He₂³⁺ at a bond length of 2 in a spheroidal cavity and in an electric field: a moment bootstrap for the energy, and which identities to add

An electron moves around two fixed nuclei on the z axis: A, of charge 2, at z = −1, and B, of charge 2, at z = 1. Its distances are a from A and b from B. An electric field of −5 is parallel to z. A hard wall confines it to a + b ≤ 4. E is the ground-state energy. In atomic units, without the constant Coulomb energy between A and B,
  H = −∇²/2 + V, with V = −2/a − 2/b − 5z.
A large variational calculation gives E ≈ −7.51093 (computed). The task is to prove a lower bound without a basis set.

Use the prolate spheroidal coordinates λ = (a + b)/2 and μ = (a − b)/2, and let p = λ² − μ², so that 1 ≤ λ ≤ 2, −1 ≤ μ ≤ 1 and V = −4λ/p − 5λμ. The lowest state is unique and has no nodes, so it is a function of λ and μ. With Δ = ∇²,
  |∇λ|² = (λ² − 1)/p, |∇μ|² = (1 − μ²)/p, ∇λ·∇μ = 0, Δλ = 2λ/p, Δμ = −2μ/p.

Let ψ be the lowest state, ⟨X⟩ the mean of X with weight |ψ|², and g = ∇ ln ψ. For any function f, ⟨f(H − E)⟩ = 0, which after integrating by parts reads
  ⟨f|g|²/2 + f(V − E) − Δf/4⟩ = 0.
For any vector field Y, integrating by parts gives
  ⟨Y·g + div Y/2⟩ = 0,
where div(h∇v) = ∇h·∇v + hΔv. Here Y and ∇f must stay bounded near the charges, have no jumps, and grow at most like a power, so that no boundary term is left. The bootstrap keeps a few of these identities, forgets that they come from a wave function, and allows any probability distribution of the configuration and of g that satisfies them. The bound is the lowest energy of any allowed distribution. An identity that this distribution already satisfies can't improve it alone. One that it violates may not either, if other distributions tie with it. To prove a bound, add the identities with multipliers, so that f and Y become sums. Completing the square in g gives
  ⟨f(V − E) − Δf/4 + div Y/2 − |Y|²/(2f)⟩ ≤ 0, provided that f ≥ 0.
So if the function in these brackets is nowhere negative with E₀ in place of E, then (E − E₀)⟨f⟩ ≥ 0, and E ≥ E₀. “Proved” means that this was verified rigorously for all configurations by Bernstein subdivision. Proved bounds are rounded down, and the gaps and their percentages come from the bounds and E as printed. Limits are for ε → 0⁺, and a vanishing probability can still add to a mean that is large there. The distributions are rounded, so they meet even the kept identities only to within about 3% of their terms.

Each round scans a list of 28 simple identities for single additions, taking each f with its matching Y. It also looks for groups, by adding all the identities up to some degree and, if they gain, dropping the least useful in turn. It sets aside additions that gain too little, are numerically doubtful, or would bring more than 6 new identities or 17 in all. Of the rest it keeps the one with the largest estimate of ln(old gap/new gap)/(n + 1), even if another has a better bound. Here n is the number of identities added, and the gap is to the computed E. Any other additions shown are picked afterwards, and only if their bounds are worse and don't nearly tie. The tests on the distributions also come afterwards, and play no part in the choice.

Start with (1) and (2):
  (1) f = 1: ⟨|g|²⟩/2 − 4⟨λ/p⟩ − 5⟨λμ⟩ − E = 0.
  (2) Y = ∇λ: ⟨∇λ·g⟩ + ⟨λ/p⟩ = 0.
With f = 1 and Y = 4∇λ, E ≥ −18 is proved, which leaves a gap of 10 to the computed E.
The allowed distribution with the lowest energy is about this one (computed), which no wave function has:
  probability 1 at λ = 2, μ = 1 (at the wall, on the axis, 1.0 from B), with g = −4∇λ
  probability 6.7ε at λ = 1 + ε, μ = 1 (at B), with g = −4∇λ

Round 1. Some of the candidate identities, tested on this distribution with E = −18:
  (3) Y = λ∇μ: ⟨λ∇μ·g⟩ − ⟨λμ/p⟩ = 0.
    Here the left side is 0 − 4.02 ≈ −4.02.
  (4) Y = μ∇λ: ⟨μ∇λ·g⟩ + ⟨λμ/p⟩ = 0.
    Here the left side is −4.00 + 4.02 ≈ 0.02.
  (5) Y = ∇μ: ⟨∇μ·g⟩ − ⟨μ/p⟩ = 0.
    Here the left side is 0 − 3.68 ≈ −3.68.
  (6) Y = λμ∇μ: ⟨λμ∇μ·g⟩ + ⟨λ/p⟩/2 − 3⟨λμ²/p⟩/2 = 0.
    Here the left side is 0 + 2.01 − 6.03 ≈ −4.02.
  (7) Y = μ∇μ: ⟨μ∇μ·g⟩ + ⟨1/p⟩/2 − 3⟨μ²/p⟩/2 = 0.
    Here the left side is 0 + 1.84 − 5.53 ≈ −3.69.
Adding identities to those kept so far would give (computed):
  (3): no gain (meaning under about 1% of what is left to gain)
  (4): no gain
  (5): no gain
  (6): E ≥ −11.0
  (7): E ≥ −11.3
Keep (6). With f = 1 and Y = 1.3∇λ − 3λμ∇μ, E ≥ −11.1 is proved, which leaves a gap of 3.6.
The allowed distribution with the lowest energy is about this one (computed), which no wave function has:
  probability 0.89 at λ = 2, μ = 0.9 (at the wall, 1.1 from B), with g = −1.3∇λ + 5.4∇μ
  probability 0.11 at λ = 1, μ = 0.89 (between A and B, 0.11 from B), with g = −1.3∇λ + 2.67∇μ

Round 2. Some of the candidate identities, tested on this distribution with E = −11.1:
  (8) Y = λ∇λ: ⟨λ∇λ·g⟩ + 3⟨λ²/p⟩/2 − ⟨1/p⟩/2 = 0.
    Here the left side is −2.18 + 2.47 − 0.40 ≈ −0.11.
  (3) as above.
    Here the left side is 0.866 − 0.973 ≈ −0.107.
  (9) Y = μ²∇μ: ⟨μ²∇μ·g⟩ + ⟨μ/p⟩ − 2⟨μ³/p⟩ = 0.
    Here the left side is 0.46 + 0.72 − 1.15 ≈ 0.03.
  (10) f = λ²: ⟨λ²|g|²⟩/2 + ⟨1/p⟩/2 − 3⟨λ²/p⟩/2 − 4⟨λ³/p⟩ − 5⟨λ³μ⟩ − E⟨λ²⟩ = 0.
    Here the left side is 6.3 + 0.4 − 2.5 − 11.0 − 32.5 + 40.7 ≈ 1.4.
  (11) Y = λ²∇λ: ⟨λ²∇λ·g⟩ + 2⟨λ³/p⟩ − ⟨λ/p⟩ = 0.
    Here the left side is −4.35 + 5.52 − 1.09 ≈ 0.08.
  (12) Y = λ²∇μ: ⟨λ²∇μ·g⟩ − ⟨λ²μ/p⟩ = 0.
    Here the left side is 1.44 − 1.48 ≈ −0.04.
  (13) f = μ: ⟨μ|g|²⟩/2 + ⟨μ/p⟩/2 − 4⟨λμ/p⟩ − 5⟨λμ²⟩ − E⟨μ⟩ = 0.
    Here the left side is 1.68 + 0.36 − 3.89 − 7.64 + 9.98 ≈ 0.49.
  (4) as above.
    Here the left side is −0.979 + 0.973 ≈ −0.006.
  (14) f = λ: ⟨λ|g|²⟩/2 − ⟨λ/p⟩/2 − 4⟨λ²/p⟩ − 5⟨λ²μ⟩ − E⟨λ⟩ = 0.
    Here the left side is 3.4 − 0.5 − 6.6 − 16.5 + 21.0 ≈ 0.8.
Adding identities to those kept so far would give (computed):
  (3), (8), (9), (10), (11) and (12): E ≥ −8.7
  (4) and (13): E ≥ −10.9
  (8) and (14): E ≥ −11.0
Keep (3), (8), (9), (10), (11) and (12). Leaving one of them out would give, for example (computed):
  (3), (8), (9), (10) and (11) alone: E ≥ −9.3
  (3), (8), (9), (10) and (12) alone: E ≥ −10.4
With f = 1 − 0.19λ² and Y = (6.32 − 7.2λ + 2.2λ²)∇λ + (−4.1λ + 2.1λ² − 1.73λμ + 2μ²)∇μ, E ≥ −8.7 is proved, which leaves a gap of 1.2.
The allowed distribution with the lowest energy is about this one (computed), which no wave function has:
  probability 0.704 at λ = 1.458, μ = 0.78 (0.68 from B), with g = −0.84∇λ + 3.8∇μ
  probability 0.19 at λ = 2, μ = 1 (at the wall, on the axis, 1.0 from B), with g = −3∇λ + 5.25∇μ
  probability 0.034 at λ = 1.06, μ = 1 (on the axis, 0.060 from B), with g = −1.47∇λ + 2.31∇μ
  probability 0.031 at λ = 2, μ = 0.94 (at the wall, 1.1 from B), with g = −3∇λ + 5.36∇μ
  probability 0.031 at λ = 1.4, μ = 1 (on the axis, 0.40 from B), with g = −0.88∇λ + 3.26∇μ
  probability 0.01 at λ = 2, μ = −0.7 (at the wall, 1.3 from A), with g = −3∇λ − 15∇μ
  probability 0.099ε at λ = 1, μ = ε − 1 (at A), with g = −1.63∇λ − 2.14∇μ

Round 3. Some of the candidate identities, tested on this distribution with E = −8.7:
  (5) as above.
    Here the left side is 0.675 − 0.690 ≈ −0.015.
  (14) as above.
    Here the left side is 4.7 − 0.6 − 6.9 − 10.6 + 13.6 ≈ 0.2.
  (15) f = λ³: ⟨λ³|g|²⟩/2 + 3⟨λ/p⟩/2 − 3⟨λ³/p⟩ − 4⟨λ⁴/p⟩ − 5⟨λ⁴μ⟩ − E⟨λ³⟩ = 0.
    Here the left side is 14.4 + 1.8 − 7.5 − 15.3 − 30.2 + 36.2 ≈ −0.6.
  (16) Y = λ³∇λ: ⟨λ³∇λ·g⟩ + 5⟨λ⁴/p⟩/2 − 3⟨λ²/p⟩/2 = 0.
    Here the left side is −6.98 + 9.59 − 2.57 ≈ 0.04.
  (17) Y = λ³∇μ: ⟨λ³∇μ·g⟩ − ⟨λ³μ/p⟩ = 0.
    Here the left side is 2.02 − 2.05 ≈ −0.03.
  (4) as above.
    Here the left side is −1.06 + 0.96 ≈ −0.10.
  (7) as above.
    Here the left side is 0.56 + 0.45 − 1.07 ≈ −0.06.
Adding identities to those kept so far would give (computed):
  (5), (14), (15), (16) and (17): E ≥ −8.14
  (5): E ≥ −8.61
  (4): E ≥ −8.63
  (7): E ≥ −8.50
Keep (5), (14), (15), (16) and (17). Leaving one of them out would give, for example (computed):
  (5), (14), (15) and (17) alone: E ≥ −8.19
With f = 1 − 2.16λ + 1.636λ² − 0.4λ³ and Y = (0.295 − 0.93λ + 1.02λ² − 0.3λ³)∇λ + (−3.5 + 7.67λ − 5.76λ² − 0.187λμ + 0.2μ² + 1.4λ³)∇μ, E ≥ −8.19 is proved, which leaves a gap of 0.68.
One more round was tried, but did not end in a better proved bound.

With 14 identities, the gap is 6.5% of the first one.